# Bounds from the two-particle reduced Hamiltonian: 8 electrons in 6 orbitals of Cu(CO)₆⁺

Cu(CO)₆⁺, octahedral at the metal. Bond lengths in Å: C2–O3 1.15. We keep 8 electrons in 6 atom-centred combinations of RHF/6-31G orbitals, and freeze the other 104. They are 1 = sp(C2), 2 = pz(C2), 3 = pz(O3), 4 = dz²(Cu), 5 = dx²−y²(Cu), 6 = s(Cu).

H = Σ h_pq E_pq + ½ Σ (pq|rs) (E_pq E_rs − δ_qr E_ps), where E_pq = a†_p↑ a_q↑ + a†_p↓ a_q↓. It is defined by these rounded integrals, in units of 10 millihartree, with h_pq = h_qp and (pq|rs) = (qp|rs) = (rs|pq). Any others are zero.
h11 = −373, h22 = −324, h33 = −277, h44 = −482, h55 = −458, h66 = −175, h14 = 3, h16 = −34, h23 = −13, h46 = 1
(11|11) = 68, (11|22) = 59, (11|33) = 31, (11|44) = 36, (11|55) = 36, (11|66) = 26, (22|22) = 65, (22|33) = 38, (22|44) = 30, (22|55) = 30, (22|66) = 24, (33|33) = 84, (33|44) = 18, (33|55) = 18, (33|66) = 17, (44|44) = 107, (44|55) = 89, (44|66) = 32, (55|55) = 90, (55|66) = 31, (66|66) = 24
(12|12) = 9, (15|15) = 1, (16|16) = 1, (45|45) = 4, (56|56) = 1
(11|14) = −2, (11|16) = 2, (11|23) = −1, (22|14) = −1, (22|16) = 1, (33|16) = 1, (33|23) = −1, (44|14) = 2, (44|16) = 2, (44|23) = −1, (55|14) = 1, (55|16) = 2, (55|23) = −1, (66|16) = 1
(12|13) = −1, (12|26) = 1

Proved bounds are rounded outwards, and the gaps between them come from the printed numbers. Means, estimates and other approximate numbers below are rounded one at a time, so a list of them can miss its exact total in the last digit, and one that shows as zero may just be small. The bounds and gains that are used to compare choices come from unrounded coefficients, so a proof with rounded ones can differ from them. Choices that are combined are tuned again together, so their gains do not simply add.

The aim is to bound the lowest energy E of 8 electrons from below, with a proof that diagonalizes only a two-particle matrix.

## A trial state

H is small enough to diagonalize numerically, so we use the ground state and its energy to choose a short trial state, allowing up to nine configurations and 36 determinants in all. For an upper bound, mix these configurations, where |2↑↓220⟩ means a†_1↑ a†_1↓ a†_2↑ a†_3↓ a†_4↑ a†_4↓ a†_5↑ a†_5↓ acting on the vacuum, and so on:
φ1 = |2↑↓220⟩ − |2↓↑220⟩
φ2 = |202220⟩
φ3 = |↑↑↓22↓⟩ − |↑↓↑22↓⟩ − |↓↑↓22↑⟩ + |↓↓↑22↑⟩
φ4 = |↑0222↓⟩ − |↓0222↑⟩
φ5 = |220220⟩
φ6 = |↑2022↓⟩ − |↓2022↑⟩
φ7 = |022220⟩
φ8 = |0↑↓222⟩ − |0↓↑222⟩
The determinant |2↑↓220⟩ has the energy −2·373 − 324 − 277 − 2·482 − 2·458 + 68 + 107 + 90 + 2·59 + 2·31 + 4·36 + 4·36 + 38 + 2·30 + 2·30 + 2·18 + 2·18 + 4·89 − 9 − 2·1 − 2·4 = −1927. By the Slater–Condon rules, the lower triangle of ⟨φi|H + 1927|φj⟩ is
φ1: 0
φ2: −38, −2
φ3: −90, 0, 378
φ4: 0, −44, −74, 218
φ5: −36, 0, 0, 0, 75
φ6: 0, 0, −70, 0, −46, 306
φ7: 2, 9, 0, 2, 0, 0, 75
φ8: 2, 0, −94, 0, 0, 0, 0, 454
Take ψ = 39 φ1 + 50 φ2 + 8 φ3 + 9 φ4 + 13 φ5 + 3 φ6 − 5 φ7 + φ8. Then ⟨ψ|H + 1927|ψ⟩ = −250268 and ⟨ψ|ψ⟩ = 6174, so E ≤ −1927 − 250268/6174 ≤ −1967.53.

## Putting every pair in the lowest pair state

Each of N particles belongs to N − 1 pairs, so H is the sum over all pairs of M/(N − 1), where M = h(1) + h(2) + (N − 1) v(1, 2) is Coleman's reduced Hamiltonian for two particles, and v is the repulsion. If M's lowest eigenvalue is m, then M − m is a sum of projectors on pair states, each of which contributes the square of an operator that removes a pair. There are N(N − 1)/2 pairs, so E ≥ N m/2.

Write s12 for the singlet pair state of orbitals 1 and 2, t12 for their triplets, and so on. The diagonal of M is 2 h_pp + (N − 1)(pp|pp) for s_pp, and h_pp + h_qq + (N − 1)((pp|qq) ± (pq|pq)) for s_pq and t_pq. All eigenvalues below include the off-diagonal elements too, and were bounded in exact arithmetic.

With N = 8 electrons, the diagonal is
s11 −270, s12 −221, s13 −433, s14 −603, s15 −572, s16 −359, s22 −193, s23 −335, s24 −596, s25 −572, s26 −331, s33 34, s34 −633, s35 −609, s36 −333, s44 −215, s45 −289, s46 −433, s55 −286, s56 −409, s66 −182
t12 −347, t13 −433, t14 −603, t15 −586, t16 −373, t23 −335, t24 −596, t25 −572, t26 −331, t34 −633, t35 −609, t36 −333, t45 −345, t46 −433, t56 −423
Its lowest singlet and triplet eigenvalues are at least −641.79 and −641.8, so E ≥ −4·641.8 = −2567.2.

The same can be done with the 4 holes. The completely filled state has the energy −1712. Holes repel each other as electrons do, and their one-particle matrix is minus the Fock matrix of that state, h′_pq = −h_pq − Σ_r (2 (pq|rr) − (pr|rq)):
h′11 = −60, h′22 = −94, h′33 = −51, h′44 = −31, h′55 = −34, h′66 = −107, h′14 = −3, h′16 = 20, h′23 = 19, h′46 = −1

With N = 4 holes, the diagonal is
s11 84, s12 50, s13 −18, s14 17, s15 17, s16 −86, s22 7, s23 −31, s24 −35, s25 −38, s26 −129, s33 150, s34 −28, s35 −31, s36 −107, s44 259, s45 214, s46 −42, s55 202, s56 −45, s66 −142
t12 −4, t13 −18, t14 17, t15 11, t16 −92, t23 −31, t24 −35, t25 −38, t26 −129, t34 −28, t35 −31, t36 −107, t45 190, t46 −42, t56 −51
Its lowest singlet and triplet eigenvalues are at least −157.65 and −143.68, so E ≥ −1712 − 2·157.65 = −2027.3.

Holes do better, so go on with holes. The bound is still about 59.8 below the upper bound.

## Limits on how the pairs can be distributed

From now on let s12 and t12 also stand for the mean numbers of hole pairs in those states, and n1 for the mean number of holes in orbital 1. Counting pairs gives 3 n1 = 2 s11 + Σ_q (s1q + t1q), over q ≠ 1. The bound lets all 6 pairs sit in one state, which fermions can't do. None of these quantities can be negative:
- 3 − Σ s, summed over all singlet states, which is half the excess of the total spin squared over its least value.
- 1 − n_p + s_pp, 2 − n_p − n_q + 2 s_pq and 6 − 3 n_p − 3 n_q + 2 t_pq, from squaring the operators that add a pair of holes (the D condition).
- n_p − 2 s_pp, n_p + s_pq − t_pq and 3 n_p − 3 s_pq − t_pq, from squaring the operators that flip a spin in p, or move a particle from p to q without or with a spin matrix (the G condition).
Subtracting any positive multiples of them from H only lowers it, and changes only the diagonal of M and a constant. Subtracting x s_pq or x t_pq lowers that element by 3x, and subtracting x n_p lowers each element by x for each of its particles in p.

Optimizing all 103 quantities together shows that they could raise the bound to about −1972.15 (computed, not proved), and we look for a short proof that comes close to that. We add a few quantities at a time, and stop when the rest would close little of the gap to the upper bound.

## Round 1

The bound so far would be reached by about these numbers of pairs, after sharing out any under 0.1 among the rest:
s16 = 1.15, s66 = 4.85
They imply n ≈ (0.38, 0.00, 0.00, 0.00, 0.00, 3.62), against (0.08, 1.40, 0.60, 0.00, 0.00, 1.93) in ψ. That puts more than two holes in orbital 6. By itself a quantity can help only if it is negative for these numbers, and it can be used most heavily if it is nearly zero in ψ. Each table has a selection of the quantities not yet subtracted. Of those that are clearly negative, it has up to seven that are most negative compared with their effect on M, and any with Σ s. Of those that are clearly positive, it has the one that is smallest in ψ. The last column is what each quantity would add alone, with the best multiples (computed, not proved).

| quantity | for these numbers | in ψ | gain |
| --- | --- | --- | --- |
| 3 − Σ s | −3.00 | 0.00 | 14.0 |
| 1 − n6 + s66 | 2.23 | 0.00 | 0.0 |
| n6 − 2 s66 | −6.08 | 0.07 | 20.4 |
| 6 − 3 n1 − 3 n6 + 2 t16 | −6.00 | 0.00 | 27.4 |
| 6 − 3 n2 − 3 n6 + 2 t26 | −4.85 | 0.07 | 14.2 |
| 6 − 3 n3 − 3 n6 + 2 t36 | −4.85 | 0.14 | 19.5 |
| 6 − 3 n4 − 3 n6 + 2 t46 | −4.85 | 0.21 | 26.4 |
| 6 − 3 n5 − 3 n6 + 2 t56 | −4.85 | 0.21 | 26.4 |

Optimizing these together, and leaving out those that add little, leads us to subtract
29.5(1 − n6 + s66) + 17.8(6 − 3 n1 − 3 n6 + 2 t16) + 3.9(6 − 3 n4 − 3 n6 + 2 t46)

This leaves the constant 159.7 to pay, and the diagonal of M becomes
s11 190.8, s12 103.4, s13 35.4, s14 82.1, s15 70.4, s16 62, s22 7, s23 −31, s24 −23.3, s25 −38, s26 −34.4, s33 150, s34 −16.3, s35 −31, s36 −12.4, s44 282.4, s45 225.7, s46 64.3, s55 202, s56 49.6, s66 −41.3
t12 49.4, t13 35.4, t14 82.1, t15 64.4, t16 −50.8, t23 −31, t24 −23.3, t25 −38, t26 −34.4, t34 −16.3, t35 −31, t36 −12.4, t45 201.7, t46 40.9, t56 43.6
Its lowest singlet and triplet eigenvalues are at least −50.97 and −51.04, so E ≥ −1712 − 2·51.04 − 159.7 = −1973.78.

## Round 2

The bound so far would be reached by about these numbers of pairs, after sharing out any under 0.1 among the rest:
s25 = 0.22, s35 = 0.14, s66 = 1.02, t12 = 0.15, t13 = 0.13, t16 = 0.37, t25 = 0.22, t26 = 2.6, t35 = 0.14, t36 = 1.01
They imply n ≈ (0.22, 1.06, 0.47, 0.00, 0.24, 2.01).

| quantity | for these numbers | in ψ | gain |
| --- | --- | --- | --- |
| 3 − Σ s | 1.62 | 0.00 | 0.0 |
| 1 − n2 + s22 | −0.06 | 0.03 | 0.1 |
| 2 − n2 − n6 + 2 s26 | −1.07 | 0.02 | 0.1 |
| n2 + s26 − t26 | −1.54 | 0.05 | 0.1 |
| n6 + s26 − t26 | −0.59 | 0.58 | 0.0 |
| 2 − n3 − n6 + 2 s36 | −0.48 | 0.05 | 0.1 |
| n3 + s36 − t36 | −0.54 | 0.02 | 0.1 |
| 6 − 3 n5 − 3 n6 + 2 t56 | −0.74 | 0.21 | 0.6 |

Optimizing these together with the ones subtracted earlier, and leaving out those that add little, leads us to subtract, in all,
1.7(1 − n2 + s22) + 30.1(1 − n6 + s66) + 17.5(6 − 3 n1 − 3 n6 + 2 t16) + 0.2(2 − n3 − n6 + 2 s36) + 4(6 − 3 n4 − 3 n6 + 2 t46) + 0.9(6 − 3 n5 − 3 n6 + 2 t56)

This leaves the constant 166.6 to pay, and the diagonal of M becomes
s11 189, s12 104.2, s13 34.7, s14 81.5, s15 72.2, s16 64, s22 5.3, s23 −29.1, s24 −21.3, s25 −33.6, s26 −29.8, s33 150.4, s34 −15.8, s35 −28.1, s36 −10.5, s44 283, s45 228.7, s46 67.5, s55 207.4, s56 55.2, s66 −37.3
t12 50.2, t13 34.7, t14 81.5, t15 66.2, t16 −47, t23 −29.1, t24 −21.3, t25 −33.6, t26 −29.8, t34 −15.8, t35 −28.1, t36 −9.3, t45 204.7, t46 43.5, t56 43.8
Its lowest singlet and triplet eigenvalues are at least −47.15 and −47.18, so E ≥ −1712 − 2·47.18 − 166.6 = −1972.96.

## Round 3

The bound so far would be reached by about these numbers of pairs, after sharing out any under 0.1 among the rest:
s22 = 0.18, s23 = 0.55, s26 = 0.69, s36 = 0.3, s66 = 1.03, t12 = 0.12, t13 = 0.11, t16 = 0.38, t26 = 1.86, t36 = 0.78
They imply n ≈ (0.20, 1.19, 0.58, 0.00, 0.00, 2.02).

| quantity | for these numbers | in ψ | gain |
| --- | --- | --- | --- |
| 3 − Σ s | 0.25 | 0.00 | 0.0 |
| 2 − n1 − n6 + 2 s16 | −0.23 | 0.14 | 0.1 |
| n1 + s16 − t16 | −0.18 | 0.14 | 0.1 |
| 3 n2 − 3 s26 − t26 | −0.35 | 0.14 | 0.1 |
| 6 − 3 n3 − 3 n6 + 2 t36 | −0.25 | 0.14 | 0.2 |

Optimizing these together with the ones subtracted earlier, and leaving out those that add little, leads us to subtract, in all,
0.9(1 − n2 + s22) + 31.2(1 − n6 + s66) + 1.9(2 − n1 − n6 + 2 s16) + 18.4(6 − 3 n1 − 3 n6 + 2 t16) + 0.2(3 n2 − 3 s26 − t26) + 1.5(2 − n3 − n6 + 2 s36) + (6 − 3 n3 − 3 n6 + 2 t36) + 1.2(6 − 3 n4 − 3 n6 + 2 t46) + 1.4(6 − 3 n5 − 3 n6 + 2 t56)

This leaves the constant 170.9 to pay, and the diagonal of M becomes
s11 198.2, s12 107.4, s13 43.6, s14 77.7, s15 78.3, s16 60.3, s22 4.9, s23 −26.2, s24 −31.1, s25 −33.5, s26 −26.3, s33 159, s34 −19.9, s35 −22.3, s36 −10.9, s44 266.2, s45 221.8, s46 62.2, s55 210.4, s56 59.8, s66 −34.4
t12 53.4, t13 43.6, t14 77.7, t15 72.3, t16 −44.7, t23 −26.2, t24 −31.1, t25 −33.5, t26 −27.5, t34 −19.9, t35 −22.3, t36 −7.9, t45 197.8, t46 55, t56 45.4
Its lowest singlet and triplet eigenvalues are at least −44.87 and −44.9, so E ≥ −1712 − 2·44.9 − 170.9 = −1972.7.

## Where the slack is

As we saw, all the quantities together give about −1972.15. They only change the diagonal of M. The full D, Q and G conditions, whose squares also mix different orbitals, would give about −1967.71 with the same limit on the spin (both computed, not proved).

The lower bound is at most 5.17 below the upper bound. Evaluating each nonnegative part in ψ shows where that slack lies.

| part | slack |
| --- | --- |
| 0.9(1 − n2 + s22) | 0.03 |
| 31.2(1 − n6 + s66) | 0.01 |
| 1.9(2 − n1 − n6 + 2 s16) | 0.27 |
| 18.4(6 − 3 n1 − 3 n6 + 2 t16) | 0.00 |
| 0.2(3 n2 − 3 s26 − t26) | 0.03 |
| 1.5(2 − n3 − n6 + 2 s36) | 0.07 |
| (6 − 3 n3 − 3 n6 + 2 t36) | 0.14 |
| 1.2(6 − 3 n4 − 3 n6 + 2 t46) | 0.26 |
| 1.4(6 − 3 n5 − 3 n6 + 2 t56) | 0.30 |
| the pairs above the lowest eigenvalue of M | 4.06 |

## Result

So −1972.70 ≤ E ≤ −1967.53 is proved for this Hamiltonian. The window is 5.17 wide (about 52 millihartree). Diagonalizing in floating point gives E ≈ −1967.70, which isn't part of the proof.

# The same method for 8 electrons in 6 orbitals of Cu(CO)₆⁺ with its Cu–C12 bond stretched to 2.60 Å

Cu(CO)₆⁺, octahedral at the metal, with its Cu–C12 bond stretched from 1.75 to 2.60 Å. Bond lengths in Å: C2–O3 1.15. We keep 8 electrons in 6 atom-centred combinations of RHF/6-31G orbitals, and freeze the other 104. They are 1 = sp(C2), 2 = p(C2), 3 = p(O3), 4 = dz²(Cu), 5 = dx²−y²(Cu), 6 = s(Cu).

H = Σ h_pq E_pq + ½ Σ (pq|rs) (E_pq E_rs − δ_qr E_ps), where E_pq = a†_p↑ a_q↑ + a†_p↓ a_q↓. It is defined by these rounded integrals, in units of 10 millihartree, with h_pq = h_qp and (pq|rs) = (qp|rs) = (rs|pq). Any others are zero.
h11 = −371, h22 = −323, h33 = −276, h44 = −465, h55 = −451, h66 = −194, h12 = −1, h14 = 2, h16 = −33, h23 = −13, h26 = 1, h36 = −1, h46 = 22
(11|11) = 68, (11|22) = 59, (11|33) = 31, (11|44) = 36, (11|55) = 36, (11|66) = 27, (22|22) = 64, (22|33) = 38, (22|44) = 30, (22|55) = 30, (22|66) = 24, (33|33) = 84, (33|44) = 18, (33|55) = 18, (33|66) = 17, (44|44) = 101, (44|55) = 87, (44|66) = 35, (55|55) = 89, (55|66) = 34, (66|66) = 26
(12|12) = 9, (15|15) = 1, (16|16) = 1, (26|26) = 1, (45|45) = 4, (46|46) = 1, (56|56) = 1
(11|14) = −2, (11|16) = 2, (11|23) = −1, (11|46) = −1, (22|14) = −1, (22|16) = 1, (22|24) = 1, (22|26) = 1, (22|46) = −1, (33|16) = 1, (33|23) = −1, (44|14) = 2, (44|16) = 1, (44|23) = −1, (44|24) = 1, (44|46) = −7, (55|14) = 1, (55|16) = 2, (55|23) = −1, (55|24) = 1, (55|46) = −6, (66|16) = 1
(12|13) = −1, (12|26) = 1, (45|56) = −1

The aim is to bound the lowest energy E of 8 electrons from below, with a proof that diagonalizes only a two-particle matrix.

## A trial state

H is small enough to diagonalize numerically, so we use the ground state and its energy to choose a short trial state, allowing up to nine configurations and 36 determinants in all. For an upper bound, mix these configurations, where |2↑↓220⟩ means a†_1↑ a†_1↓ a†_2↑ a†_3↓ a†_4↑ a†_4↓ a†_5↑ a†_5↓ acting on the vacuum, and so on:
φ1 = |2↑↓220⟩ − |2↓↑220⟩
φ2 = |202220⟩
φ3 = |↑↑↓22↓⟩ − |↑↓↑22↓⟩ − |↓↑↓22↑⟩ + |↓↓↑22↑⟩
φ4 = |↑0222↓⟩ − |↓0222↑⟩
φ5 = |220220⟩
φ6 = |↑2022↓⟩ − |↓2022↑⟩
φ7 = |022220⟩
φ8 = |0↑↓222⟩ − |0↓↑222⟩
φ9 = |002222⟩
The determinant |2↑↓220⟩ has the energy −2·371 − 323 − 276 − 2·465 − 2·451 + 68 + 101 + 89 + 2·59 + 2·31 + 4·36 + 4·36 + 38 + 2·30 + 2·30 + 2·18 + 2·18 + 4·87 − 9 − 2·1 − 2·4 = −1888. By the Slater–Condon rules, the lower triangle of ⟨φi|H + 1888|φj⟩ is
φ1: 0
φ2: −38, −2
φ3: −94, 0, 340
φ4: 0, −46, −74, 200
φ5: −36, 0, 0, 0, 74
φ6: 0, 0, −70, 0, −48, 284
φ7: 2, 9, 0, 2, 0, 0, 72
φ8: 2, 0, −98, 0, 0, 0, 0, 416
φ9: 0, 1, 0, −48, 0, 0, 1, −36, 240
Take ψ = 39 φ1 + 50 φ2 + 10 φ3 + 11 φ4 + 13 φ5 + 4 φ6 − 5 φ7 + 2 φ8 + 2 φ9. Then ⟨ψ|H + 1888|ψ⟩ = −272150 and ⟨ψ|ψ⟩ = 6422, so E ≤ −1888 − 272150/6422 ≤ −1930.37.

## Putting every pair in the lowest pair state

All eigenvalues below include the off-diagonal elements too, and were bounded in exact arithmetic.

With N = 8 electrons, the diagonal is
s11 −266, s12 −218, s13 −430, s14 −584, s15 −563, s16 −369, s22 −198, s23 −333, s24 −578, s25 −564, s26 −342, s33 36, s34 −615, s35 −601, s36 −351, s44 −223, s45 −279, s46 −407, s55 −279, s56 −400, s66 −206
t12 −344, t13 −430, t14 −584, t15 −577, t16 −383, t23 −333, t24 −578, t25 −564, t26 −356, t34 −615, t35 −601, t36 −351, t45 −335, t46 −421, t56 −414
Its lowest singlet and triplet eigenvalues are at least −625.56 and −625.5, so E ≥ −4·625.56 = −2502.24.

The same can be done with the 4 holes. The completely filled state has the energy −1684. Holes repel each other as electrons do, and their one-particle matrix is minus the Fock matrix of that state, h′_pq = −h_pq − Σ_r (2 (pq|rr) − (pr|rq)):
h′11 = −64, h′22 = −93, h′33 = −52, h′44 = −43, h′55 = −42, h′66 = −102, h′12 = 1, h′14 = −2, h′16 = 21, h′23 = 19, h′24 = −4, h′26 = −2, h′36 = 1

With N = 4 holes, the diagonal is
s11 76, s12 47, s13 −23, s14 1, s15 5, s16 −82, s22 6, s23 −31, s24 −46, s25 −45, s26 −120, s33 148, s34 −41, s35 −40, s36 −103, s44 217, s45 188, s46 −37, s55 183, s56 −39, s66 −126
t12 −7, t13 −23, t14 1, t15 −1, t16 −88, t23 −31, t24 −46, t25 −45, t26 −126, t34 −41, t35 −40, t36 −103, t45 164, t46 −43, t56 −45
Its lowest singlet and triplet eigenvalues are at least −146.83 and −141.19, so E ≥ −1684 − 2·146.83 = −1977.66.

Holes do better, so go on with holes. The bound is still about 47.3 below the upper bound.

## Limits on how the pairs can be distributed

From now on let s12 and t12 also stand for the mean numbers of hole pairs in those states, and n1 for the mean number of holes in orbital 1. Counting pairs gives 3 n1 = 2 s11 + Σ_q (s1q + t1q), over q ≠ 1. None of these quantities can be negative:
- 3 − Σ s, summed over all singlet states, which is half the excess of the total spin squared over its least value.
- 1 − n_p + s_pp, 2 − n_p − n_q + 2 s_pq and 6 − 3 n_p − 3 n_q + 2 t_pq, from squaring the operators that add a pair of holes (the D condition).
- n_p − 2 s_pp, n_p + s_pq − t_pq and 3 n_p − 3 s_pq − t_pq, from squaring the operators that flip a spin in p, or move a particle from p to q without or with a spin matrix (the G condition).
Subtracting x s_pq or x t_pq lowers that element by 3x, and subtracting x n_p lowers each element by x for each of its particles in p.

Optimizing all 103 quantities together shows that they could raise the bound to about −1938.67 (computed, not proved), and we look for a short proof that comes close to that.

## Round 1

The bound so far would be reached by about these numbers of pairs, after sharing out any under 0.1 among the rest:
s16 = 1.37, s26 = 0.43, s36 = 0.16, s66 = 4.04
They imply n ≈ (0.46, 0.14, 0.05, 0.00, 0.00, 3.35), against (0.12, 1.39, 0.60, 0.00, 0.00, 1.89) in ψ. That puts more than two holes in orbital 6. The last column is what each quantity would add alone, with the best multiples (computed, not proved).

| quantity | for these numbers | in ψ | gain |
| --- | --- | --- | --- |
| 3 − Σ s | −3.00 | 0.00 | 5.6 |
| 1 − n6 + s66 | 1.69 | 0.00 | 0.0 |
| n6 − 2 s66 | −4.73 | 0.10 | 7.4 |
| 6 − 3 n1 − 3 n6 + 2 t16 | −5.41 | 0.00 | 11.3 |
| 6 − 3 n2 − 3 n6 + 2 t26 | −4.47 | 0.11 | 5.6 |
| 6 − 3 n3 − 3 n6 + 2 t36 | −4.20 | 0.21 | 7.8 |
| 6 − 3 n4 − 3 n6 + 2 t46 | −4.04 | 0.33 | 10.5 |
| 6 − 3 n5 − 3 n6 + 2 t56 | −4.04 | 0.33 | 10.5 |

Optimizing these together, and leaving out those that add little, leads us to subtract
28.1(1 − n6 + s66) + 17.6(6 − 3 n1 − 3 n6 + 2 t16)

This leaves the constant 133.7 to pay, and the diagonal of M becomes
s11 181.6, s12 99.8, s13 29.8, s14 53.8, s15 57.8, s16 51.7, s22 6, s23 −31, s24 −46, s25 −45, s26 −39.1, s33 148, s34 −41, s35 −40, s36 −22.1, s44 217, s45 188, s46 43.9, s55 183, s56 41.9, s66 −48.5
t12 45.8, t13 29.8, t14 53.8, t15 51.8, t16 −59.9, t23 −31, t24 −46, t25 −45, t26 −45.1, t34 −41, t35 −40, t36 −22.1, t45 164, t46 37.9, t56 35.9
Its lowest singlet and triplet eigenvalues are at least −62.16 and −62.14, so E ≥ −1684 − 2·62.16 − 133.7 = −1942.02.

## Round 2

The bound so far would be reached by about these numbers of pairs, after sharing out any under 0.1 among the rest:
s24 = 0.21, s26 = 0.58, s34 = 0.13, s36 = 0.24, s66 = 0.97, t24 = 0.43, t26 = 2.38, t34 = 0.23, t36 = 0.83
They imply n ≈ (0.00, 1.20, 0.48, 0.33, 0.00, 1.99).

| quantity | for these numbers | in ψ | gain |
| --- | --- | --- | --- |
| 3 − Σ s | 0.87 | 0.00 | 0.0 |
| 1 − n2 + s22 | −0.20 | 0.04 | 0.2 |
| n2 + s26 − t26 | −0.60 | 0.07 | 0.0 |
| 3 n2 − 3 s26 − t26 | −0.52 | 0.21 | 0.0 |
| n3 + s36 − t36 | −0.11 | 0.04 | 0.0 |
| 3 n3 − 3 s36 − t36 | −0.12 | 0.11 | 0.0 |
| 2 − n4 − n6 + 2 s46 | −0.32 | 0.11 | 0.8 |
| 6 − 3 n4 − 3 n6 + 2 t46 | −0.97 | 0.33 | 0.8 |

Optimizing these together with the ones subtracted earlier, and leaving out those that add little, leads us to subtract, in all,
2.8(1 − n2 + s22) + 17.4(1 − n6 + s66) + 14.1(6 − 3 n1 − 3 n6 + 2 t16) + 5(n2 + s26 − t26) + 4.5(3 n2 − 3 s26 − t26) + 0.8(3 n3 − 3 s36 − t36)

This leaves the constant 104.8 to pay, and the diagonal of M becomes
s11 160.6, s12 73.6, s13 16.9, s14 43.3, s15 47.3, s16 20, s22 −33.8, s23 −49.1, s24 −61.7, s25 −60.7, s26 −50.5, s33 143.2, s34 −43.4, s35 −42.4, s36 −38.5, s44 217, s45 188, s46 22.7, s55 183, s56 20.7, s66 −58.8
t12 19.6, t13 16.9, t14 43.3, t15 41.3, t16 −70.6, t23 −49.1, t24 −61.7, t25 −60.7, t26 −53.5, t34 −43.4, t35 −42.4, t36 −43.3, t45 164, t46 16.7, t56 14.7
Its lowest singlet and triplet eigenvalues are at least −75.07 and −75.06, so E ≥ −1684 − 2·75.07 − 104.8 = −1938.94.

## Where the slack is

As we saw, all the quantities together give about −1938.67. They only change the diagonal of M. The full D, Q and G conditions, whose squares also mix different orbitals, would give about −1930.78 with the same limit on the spin (both computed, not proved).

The lower bound is at most 8.57 below the upper bound.

| part | slack |
| --- | --- |
| 2.8(1 − n2 + s22) | 0.10 |
| 17.4(1 − n6 + s66) | 0.03 |
| 14.1(6 − 3 n1 − 3 n6 + 2 t16) | 0.00 |
| 5(n2 + s26 − t26) | 0.36 |
| 4.5(3 n2 − 3 s26 − t26) | 0.96 |
| 0.8(3 n3 − 3 s36 − t36) | 0.09 |
| the pairs above the lowest eigenvalue of M | 7.02 |
| rounding of the total and of the rows above | 0.01 |

## Result

So −1938.94 ≤ E ≤ −1930.37 is proved for this Hamiltonian. The window is 8.57 wide (about 86 millihartree). Diagonalizing in floating point gives E ≈ −1930.76, which isn't part of the proof.

# The same method for 8 electrons in 6 orbitals of Cu(CO)₆⁺ with its Cu–C12 bond stretched to 3.05 Å

Cu(CO)₆⁺, octahedral at the metal, with its Cu–C12 bond stretched from 1.75 to 3.05 Å. Bond lengths in Å: C2–O3 1.15. We keep 8 electrons in 6 atom-centred combinations of RHF/6-31G orbitals, and freeze the other 104. They are 1 = sp(C2), 2 = p(C2), 3 = p(O3), 4 = dz²(Cu), 5 = dx²−y²(Cu), 6 = s(Cu).

H = Σ h_pq E_pq + ½ Σ (pq|rs) (E_pq E_rs − δ_qr E_ps), where E_pq = a†_p↑ a_q↑ + a†_p↓ a_q↓. It is defined by these rounded integrals, in units of 10 millihartree, with h_pq = h_qp and (pq|rs) = (qp|rs) = (rs|pq). Any others are zero.
h11 = −371, h22 = −322, h33 = −276, h44 = −460, h55 = −451, h66 = −200, h12 = −1, h14 = 1, h16 = −32, h23 = −13, h24 = −1, h26 = 1, h36 = −1, h46 = 28
(11|11) = 68, (11|22) = 59, (11|33) = 31, (11|44) = 36, (11|55) = 37, (11|66) = 27, (22|22) = 64, (22|33) = 38, (22|44) = 30, (22|55) = 30, (22|66) = 24, (33|33) = 84, (33|44) = 18, (33|55) = 18, (33|66) = 17, (44|44) = 99, (44|55) = 86, (44|66) = 35, (55|55) = 90, (55|66) = 34, (66|66) = 26
(12|12) = 9, (15|15) = 1, (16|16) = 1, (26|26) = 1, (45|45) = 4, (46|46) = 2, (56|56) = 1
(11|14) = −2, (11|16) = 2, (11|23) = −1, (11|24) = 1, (11|26) = 1, (11|46) = −1, (22|14) = −1, (22|16) = 2, (22|24) = 1, (22|26) = 1, (22|46) = −1, (33|16) = 1, (33|23) = −1, (44|14) = 2, (44|16) = 1, (44|23) = −1, (44|24) = 1, (44|26) = −1, (44|46) = −9, (55|14) = 1, (55|16) = 2, (55|23) = −1, (55|24) = 1, (55|46) = −8, (66|12) = −1, (66|16) = 1, (66|46) = −1
(12|13) = −1, (12|26) = 1, (45|56) = −1

The aim is to bound the lowest energy E of 8 electrons from below, with a proof that diagonalizes only a two-particle matrix.

## A trial state

H is small enough to diagonalize numerically, so we use the ground state and its energy to choose a short trial state, allowing up to nine configurations and 36 determinants in all. For an upper bound, mix these configurations, where |2↑↓220⟩ means a†_1↑ a†_1↓ a†_2↑ a†_3↓ a†_4↑ a†_4↓ a†_5↑ a†_5↓ acting on the vacuum, and so on:
φ1 = |2↑↓220⟩ − |2↓↑220⟩
φ2 = |202220⟩
φ3 = |↑0222↓⟩ − |↓0222↑⟩
φ4 = |↑↑↓22↓⟩ − |↑↓↑22↓⟩ − |↓↑↓22↑⟩ + |↓↓↑22↑⟩
φ5 = |220220⟩
φ6 = |↑2022↓⟩ − |↓2022↑⟩
φ7 = |022220⟩
φ8 = |0↑↓222⟩ − |0↓↑222⟩
φ9 = |002222⟩
The determinant |2↑↓220⟩ has the energy −2·371 − 322 − 276 − 2·460 − 2·451 + 68 + 99 + 90 + 2·59 + 2·31 + 4·36 + 4·37 + 38 + 2·30 + 2·30 + 2·18 + 2·18 + 4·86 − 9 − 2·1 − 2·4 = −1878. By the Slater–Condon rules, the lower triangle of ⟨φi|H + 1878|φj⟩ is
φ1: 0
φ2: −38, −3
φ3: 0, −44, 180
φ4: −86, 0, −74, 304
φ5: −36, 0, 0, 0, 75
φ6: 0, 0, 0, −70, −42, 268
φ7: 2, 9, 2, 0, 0, 0, 69
φ8: 2, 0, 0, −90, 0, 0, 0, 380
φ9: 0, 1, −46, 0, 0, 0, 1, −36, 221
Take ψ = 38 φ1 + 50 φ2 + 11 φ3 + 9 φ4 + 13 φ5 + 3 φ6 − 5 φ7 + 2 φ8 + 2 φ9. Then ⟨ψ|H + 1878|ψ⟩ = −261328 and ⟨ψ|ψ⟩ = 6178, so E ≤ −1878 − 261328/6178 ≤ −1920.29.

## Putting every pair in the lowest pair state

All eigenvalues below include the off-diagonal elements too, and were bounded in exact arithmetic.

With N = 8 electrons, the diagonal is
s11 −266, s12 −217, s13 −430, s14 −579, s15 −556, s16 −375, s22 −196, s23 −332, s24 −572, s25 −563, s26 −347, s33 36, s34 −610, s35 −601, s36 −357, s44 −227, s45 −281, s46 −401, s55 −272, s56 −406, s66 −218
t12 −343, t13 −430, t14 −579, t15 −570, t16 −389, t23 −332, t24 −572, t25 −563, t26 −361, t34 −610, t35 −601, t36 −357, t45 −337, t46 −429, t56 −420
Its lowest singlet and triplet eigenvalues are at least −621.61 and −621.59, so E ≥ −4·621.61 = −2486.44.

The same can be done with the 4 holes. The completely filled state has the energy −1687. Holes repel each other as electrons do, and their one-particle matrix is minus the Fock matrix of that state, h′_pq = −h_pq − Σ_r (2 (pq|rr) − (pr|rq)):
h′11 = −66, h′22 = −94, h′33 = −52, h′44 = −43, h′55 = −43, h′66 = −95, h′12 = 3, h′14 = −1, h′16 = 18, h′23 = 19, h′24 = −5, h′26 = −2, h′36 = 1, h′46 = 1

With N = 4 holes, the diagonal is
s11 72, s12 44, s13 −25, s14 −1, s15 5, s16 −77, s22 4, s23 −32, s24 −47, s25 −47, s26 −114, s33 148, s34 −41, s35 −41, s36 −96, s44 211, s45 184, s46 −27, s55 184, s56 −33, s66 −112
t12 −10, t13 −25, t14 −1, t15 −1, t16 −83, t23 −32, t24 −47, t25 −47, t26 −120, t34 −41, t35 −41, t36 −96, t45 160, t46 −39, t56 −39
Its lowest singlet and triplet eigenvalues are at least −133.3 and −134.97, so E ≥ −1687 − 2·134.97 = −1956.94.

Holes do better, so go on with holes. The bound is still about 36.7 below the upper bound.

## Limits on how the pairs can be distributed

From now on let s12 and t12 also stand for the mean numbers of hole pairs in those states, and n1 for the mean number of holes in orbital 1. Counting pairs gives 3 n1 = 2 s11 + Σ_q (s1q + t1q), over q ≠ 1. None of these quantities can be negative:
- 3 − Σ s, summed over all singlet states, which is half the excess of the total spin squared over its least value.
- 1 − n_p + s_pp, 2 − n_p − n_q + 2 s_pq and 6 − 3 n_p − 3 n_q + 2 t_pq, from squaring the operators that add a pair of holes (the D condition).
- n_p − 2 s_pp, n_p + s_pq − t_pq and 3 n_p − 3 s_pq − t_pq, from squaring the operators that flip a spin in p, or move a particle from p to q without or with a spin matrix (the G condition).
Subtracting x s_pq or x t_pq lowers that element by 3x, and subtracting x n_p lowers each element by x for each of its particles in p.

Optimizing all 103 quantities together shows that they could raise the bound to about −1928.20 (computed, not proved), and we look for a short proof that comes close to that.

## Round 1

The bound so far would be reached by about these numbers of pairs, after sharing out any under 0.1 among the rest:
t12 = 0.16, t26 = 4.43, t36 = 1.41
They imply n ≈ (0.05, 1.53, 0.47, 0.00, 0.00, 1.95), against (0.11, 1.41, 0.58, 0.00, 0.00, 1.90) in ψ. The last column is what each quantity would add alone, with the best multiples (computed, not proved).

| quantity | for these numbers | in ψ | gain |
| --- | --- | --- | --- |
| 3 − Σ s | 3.00 | 0.00 | 0.0 |
| 1 − n2 + s22 | −0.53 | 0.03 | 1.8 |
| 1 − n6 + s66 | −0.95 | 0.00 | 1.9 |
| 2 − n2 − n6 + 2 s26 | −1.48 | 0.03 | 0.8 |
| n2 + s26 − t26 | −2.90 | 0.07 | 1.5 |
| n6 + s26 − t26 | −2.48 | 0.56 | 1.1 |
| 2 − n3 − n6 + 2 s36 | −0.42 | 0.07 | 0.6 |
| n3 + s36 − t36 | −0.94 | 0.03 | 1.2 |

Optimizing these together, and leaving out those that add little, leads us to subtract
8.1(3 − Σ s) + 14.7(1 − n6 + s66) + 4.6(n2 + s26 − t26) + 4.1(2 − n3 − n6 + 2 s36)

This leaves the constant 47.2 to pay, and the diagonal of M becomes
s11 96.3, s12 63.7, s13 3.4, s14 23.3, s15 29.3, s16 −33.9, s22 19.1, s23 −8.2, s24 −27.3, s25 −27.3, s26 −89.3, s33 180.5, s34 −12.6, s35 −12.6, s36 −73.4, s44 235.3, s45 208.3, s46 16.1, s55 208.3, s56 10.1, s66 −94.2
t12 −14.6, t13 −20.9, t14 −1, t15 −1, t16 −64.2, t23 −32.5, t24 −51.6, t25 −51.6, t26 −92, t34 −36.9, t35 −36.9, t36 −73.1, t45 160, t46 −20.2, t56 −20.2
Its lowest singlet and triplet eigenvalues are at least −109.86 and −109.87, so E ≥ −1687 − 2·109.87 − 47.2 = −1953.94.

## Round 2

The bound so far would be reached by about these numbers of pairs, after sharing out any under 0.1 among the rest:
s16 = 0.24, s26 = 0.97, s36 = 0.41, s66 = 1.4, t12 = 0.14, t26 = 2.02, t36 = 0.82
They imply n ≈ (0.13, 1.04, 0.41, 0.00, 0.00, 2.42).

| quantity | for these numbers | in ψ | gain |
| --- | --- | --- | --- |
| 6 − 3 n1 − 3 n6 + 2 t16 | −1.64 | 0.00 | 22.8 |
| 6 − 3 n2 − 3 n3 + 2 t23 | 1.64 | 0.02 | 0.0 |
| 3 n2 − 3 s26 − t26 | −1.80 | 0.20 | 16.1 |
| 6 − 3 n3 − 3 n6 + 2 t36 | −0.85 | 0.20 | 5.6 |
| 3 n3 − 3 s36 − t36 | −0.82 | 0.09 | 8.8 |
| 2 − n4 − n6 + 2 s46 | −0.42 | 0.10 | 5.6 |
| 6 − 3 n4 − 3 n6 + 2 t46 | −1.26 | 0.30 | 11.1 |
| 6 − 3 n5 − 3 n6 + 2 t56 | −1.26 | 0.30 | 11.1 |

Optimizing these together with the ones subtracted earlier, and leaving out those that add little, leads us to subtract, in all,
18.3(1 − n6 + s66) + 10.7(6 − 3 n1 − 3 n6 + 2 t16) + 5.1(n2 + s26 − t26) + 5(3 n2 − 3 s26 − t26)

This leaves the constant 82.5 to pay, and the diagonal of M becomes
s11 136.2, s12 56, s13 7.1, s14 31.1, s15 37.1, s16 5.5, s22 −36.2, s23 −52.1, s24 −67.1, s25 −67.1, s26 −54, s33 148, s34 −41, s35 −41, s36 −45.6, s44 211, s45 184, s46 23.4, s55 184, s56 17.4, s66 −66.1
t12 2, t13 7.1, t14 31.1, t15 31.1, t16 −64.7, t23 −52.1, t24 −67.1, t25 −67.1, t26 −59.4, t34 −41, t35 −41, t36 −45.6, t45 160, t46 11.4, t56 11.4
Its lowest singlet and triplet eigenvalues are at least −79.71 and −79.71, so E ≥ −1687 − 2·79.71 − 82.5 = −1928.92.

## Where the slack is

As we saw, all the quantities together give about −1928.20. They only change the diagonal of M. The full D, Q and G conditions, whose squares also mix different orbitals, would give about −1920.92 with the same limit on the spin (both computed, not proved).

The lower bound is at most 8.63 below the upper bound.

| part | slack |
| --- | --- |
| 18.3(1 − n6 + s66) | 0.04 |
| 10.7(6 − 3 n1 − 3 n6 + 2 t16) | 0.00 |
| 5.1(n2 + s26 − t26) | 0.35 |
| 5(3 n2 − 3 s26 − t26) | 1.02 |
| the pairs above the lowest eigenvalue of M | 7.22 |

## Result

So −1928.92 ≤ E ≤ −1920.29 is proved for this Hamiltonian. The window is 8.63 wide (about 86 millihartree). Diagonalizing in floating point gives E ≈ −1920.89, which isn't part of the proof.